Ground-state phase diagram of the 3-state Potts model on the stuffed honeycomb lattice

The infinite stuffed honeycomb lattice consists of the integer points (x, y), of type A where x − y is divisible by 3 and B elsewhere, with metric R² = x² + xy + y². Each site has one of 3 colours s, and H = Σ J δ(sᵢ, sⱼ), counting each pair once, with couplings labelled by symmetry class.

class | R² | example | pairs per site
1 | 1 | (0,0) to (1,0), A–B | 2
1′ | 1 | (1,0) to (0,1), B–B | 1
2 | 3 | (2,0) to (0,1), B–B | 2

Bound the ground-state energy per site, E₀, for all real J₁, J₁′ and J₂.

With spatial averages P = ⟨δ(sᵢ, sⱼ)⟩, the energy per site is E = 2J₁P₁ + J₁′P₁′ + 2J₂P₂. An inequality that holds in every state of a small cluster can be averaged over all the cluster's symmetry images. That makes it a linear constraint on these moments in any configuration, periodic or not. Below, a, b, c, … are the values on a cluster's sites, in order, and brackets give the classes of their pairs.

On the triangle a (−1,0), b (0,0), c (0,1) [ab, bc in class 1; ac in 2], weights 1, −1, 1 give ⟨Σ N²⟩ = 3 − 4P₁ + 2P₂ ≥ 1, or L₁ = 1 − 2P₁ + P₂ ≥ 0. Here N is the total weight of the sites of one colour, and 3 integers with a given sum have the least Σ N² when as equal as possible.
On the equilateral triangle a (0,0), b (1,0), c (0,1) [ab, ac in 1; bc in 1′], weights −1, 1, 1 give ⟨Σ N²⟩ = 3 − 4P₁ + 2P₁′ ≥ 1, or L₂ = 1 − 2P₁ + P₁′ ≥ 0.
On (1,0), (2,0), (0,1) [ab, ac in 1′; bc in 2], weights −1, 1, 1 give ⟨Σ N²⟩ = 3 − 4P₁′ + 2P₂ ≥ 1, or L₃ = 1 − 2P₁′ + P₂ ≥ 0.
On the centred triangle a (1,−1), b (1,0), c (2,0), d (0,1) [ab, bc, bd in 1′; ac, ad, cd in 2], unit weights give ⟨Σ N²⟩ = 4 + 6P₁′ + 6P₂ ≥ 4+1+1, or L₄ = −1 + 3P₁′ + 3P₂ ≥ 0.
On the centred triangle a (1,−1), b (−1,0), c (0,0), d (0,1) [ac, bc, cd in 1; ab, ad, bd in 2], unit weights give ⟨Σ N²⟩ = 4 + 6P₁ + 6P₂ ≥ 4+1+1, or L₅ = −1 + 3P₁ + 3P₂ ≥ 0.
On the rhombus a (0,0), b (1,0), c (−1,1), d (0,1) [ab, ac, ad in 1; bd, cd in 1′; bc in 2], unit weights give ⟨Σ N²⟩ = 4 + 6P₁ + 4P₁′ + 2P₂ ≥ 4+1+1, or L₆ = −1 + 3P₁ + 2P₁′ + P₂ ≥ 0.
On the sites of L₅, weights 1, 1, −1, 1 give ⟨Σ N²⟩ = 4 − 6P₁ + 6P₂ ≥ 1+1, or L₇ = 1 − 3P₁ + 3P₂ ≥ 0.
On the sites of L₄, weights 1, −1, 1, 1 give ⟨Σ N²⟩ = 4 − 6P₁′ + 6P₂ ≥ 1+1, or L₈ = 1 − 3P₁′ + 3P₂ ≥ 0.
On the centred hexagon a (1,0), b (2,0), c (0,1), d (1,1), e (2,1), f (0,2), g (1,2), with [ab] for δ(a, b), add these lines, whose means follow the arrows:
  −4([ad] + [bd] + [cd] + [de] + [df] + [dg]) → −24P₁
  3([ab] + [ac] + [be] + [cf] + [eg] + [fg]) → 18P₁′
  [ae] + [af] + [bc] + [bg] + [cg] + [ef] → 6P₂
Over 3⁷ states the least sum is −8, so L₉ = 4 − 12P₁ + 9P₁′ + 3P₂ ≥ 0.

These, with the obvious P₁ ≥ 0, P₁′ ≥ 0 and 1 − P₂ ≥ 0, enclose a polytope with 14 vertices. As E is linear, its least value at a vertex bounds E₀ from below.

vertex | k with Lₖ = 0 | P₁ | P₁′ | P₂ | E
I | 1, 2, 3 | 1 | 1 | 1 | 2J₁ + J₁′ + 2J₂
II | 2 | 1/2 | 0 | 1 | J₁ + 2J₂
III | 3 | 0 | 1 | 1 | J₁′ + 2J₂
IV | 6 | 0 | 0 | 1 | 2J₂
V | 1, 2, 7, 9 | 2/3 | 1/3 | 1/3 | (4J₁ + J₁′ + 2J₂)/3
VI | 2, 9 | 1/2 | 0 | 2/3 | (3J₁ + 4J₂)/3
VII | 3, 5, 8 | 0 | 2/3 | 1/3 | (2J₁′ + 2J₂)/3
VIII | 5, 6 | 0 | 1/3 | 1/3 | (J₁′ + 2J₂)/3
IX | 4, 5, 7, 8 | 1/3 | 1/3 | 0 | (2J₁ + J₁′)/3
X | 1, 3, 7, 8 | 2/3 | 2/3 | 1/3 | (4J₁ + 2J₁′ + 2J₂)/3
XI | 4, 7, 9 | 1/2 | 1/6 | 1/6 | (6J₁ + J₁′ + 2J₂)/6
XII | 4, 5, 6 | 1/6 | 1/6 | 1/6 | (2J₁ + J₁′ + 2J₂)/6
XIII | 4, 9 | 5/12 | 0 | 1/3 | (5J₁ + 4J₂)/6
XIV | 4, 6 | 2/9 | 0 | 1/3 | (4J₁ + 6J₂)/9

Periodic structures realize these:
I: colour 1 everywhere.
II: colour 1 where x − y ≡ 1 mod 3; otherwise colour 2 (3-site cell).
III: colour 1 on type A and colour 2 on type B.
IV: colour 1 where x − y ≡ 1 mod 3; colour 2 for 2; otherwise colour 3 (3-site cell).
V: colour 1 where x − y ≡ 0, 1, 5 mod 6; otherwise colour 2 (6-site cell).
VI: colour 1 where x − y ≡ 2 mod 6; colour 2 for 5; otherwise colour 3 (6-site cell).
VII: colour 1 where x − y ≡ 0, 3 mod 6; colour 2 for 1, 2; otherwise colour 3 (6-site cell).
VIII: colour 1 where x − y ≡ 1, 5 mod 6; colour 2 for 0, 3; otherwise colour 3 (6-site cell).
IX: colour 1 at (0,1), (0,2); colour 2 at (0,0), (2,1), (1,2); otherwise colour 3, with periods (3,0), (0,3) (9-site √3×√3 cell).
X: colour 1 where y ≡ 0, 1 mod 4; otherwise colour 2 (12-site cell).
XI: colour 1 at (0,0), (0,1), (2,1); colour 2 at (3,0), (3,1), (1,3); otherwise colour 3, with periods (2,2), (−2,4) (12-site 2×2 cell).
XII: colour 1 at (0,0), (2,0), (0,2); colour 2 at (1,0), (3,1), (1,2), (1,3); otherwise colour 3, with periods (2,2), (−2,4) (12-site 2×2 cell).
XIII: colour 1 at (0,0), (5,0), (0,1), (2,1), (1,6), (1,7); colour 2 at (1,0), (4,0), (4,1), (5,1), (1,2), (0,3), (0,4), (1,5), (0,6); otherwise colour 3, with periods (2,2), (6,−6) (24-site cell).

No structure was found for XIV, so the bounds do not meet everywhere. At J₁ = 1, J₁′ = 3, J₂ = 1, for example, XIV and XII give 10/9 ≤ E₀ ≤ 7/6, a gap of 0.95% of the range of the realized vertices' energies, 7/6 to 7. A realized vertex is a ground state wherever no adjacent vertex (in brackets) is lower, for example:
VII: J₁′ + 4J₂ ≥ 0 (III), J₁′ ≤ 0 (VIII), 2J₁ ≥ J₁′ + 2J₂ (IX), J₁ ≥ 0 (X).
VIII: 4J₂ ≥ J₁′ (IV), J₁′ ≥ 0 (VII), 2J₁ ≥ J₁′ + 2J₂ (XII).
IX: J₁′ + 2J₂ ≥ 2J₁ (VII), 2J₁ + J₁′ + 2J₂ ≥ 0 (X), 2J₁ + 2J₂ ≥ J₁′ (XI), 2J₂ ≥ 2J₁ + J₁′ (XII).
X: 2J₁ + J₁′ + 4J₂ ≥ 0 (I), J₁′ ≤ 0 (V), J₁ ≤ 0 (VII), 2J₁ + J₁′ + 2J₂ ≤ 0 (IX).
XI: 2J₁ + J₁′ + 2J₂ ≥ 0 (V), J₁′ ≥ 2J₁ + 2J₂ (IX), 2J₂ ≥ J₁ + J₁′ (XIII).
XII: J₁′ + 2J₂ ≥ 2J₁ (VIII), 2J₁ + J₁′ ≥ 2J₂ (IX), 2J₁ + 6J₂ ≥ 3J₁′ (XIV).
XIII: J₁ + 4J₂ ≥ 0 (VI), J₁ + J₁′ ≥ 2J₂ (XI), J₁ ≤ 0 (XIV).

The last table starts from the box in which each moment has its own range, and admits the Lₖ by cluster size. It counts the region's vertices and those that a structure realizes. The searches whose results were kept took 0.3 s.

inequalities | vertices | realized | relative volume
none | 8 | 3 | 2.36
up to 3 sites | 8 | 4 | 1.18
up to 4 sites | 13 | 10 | 1.01
up to 7 sites | 14 | 13 | 1.00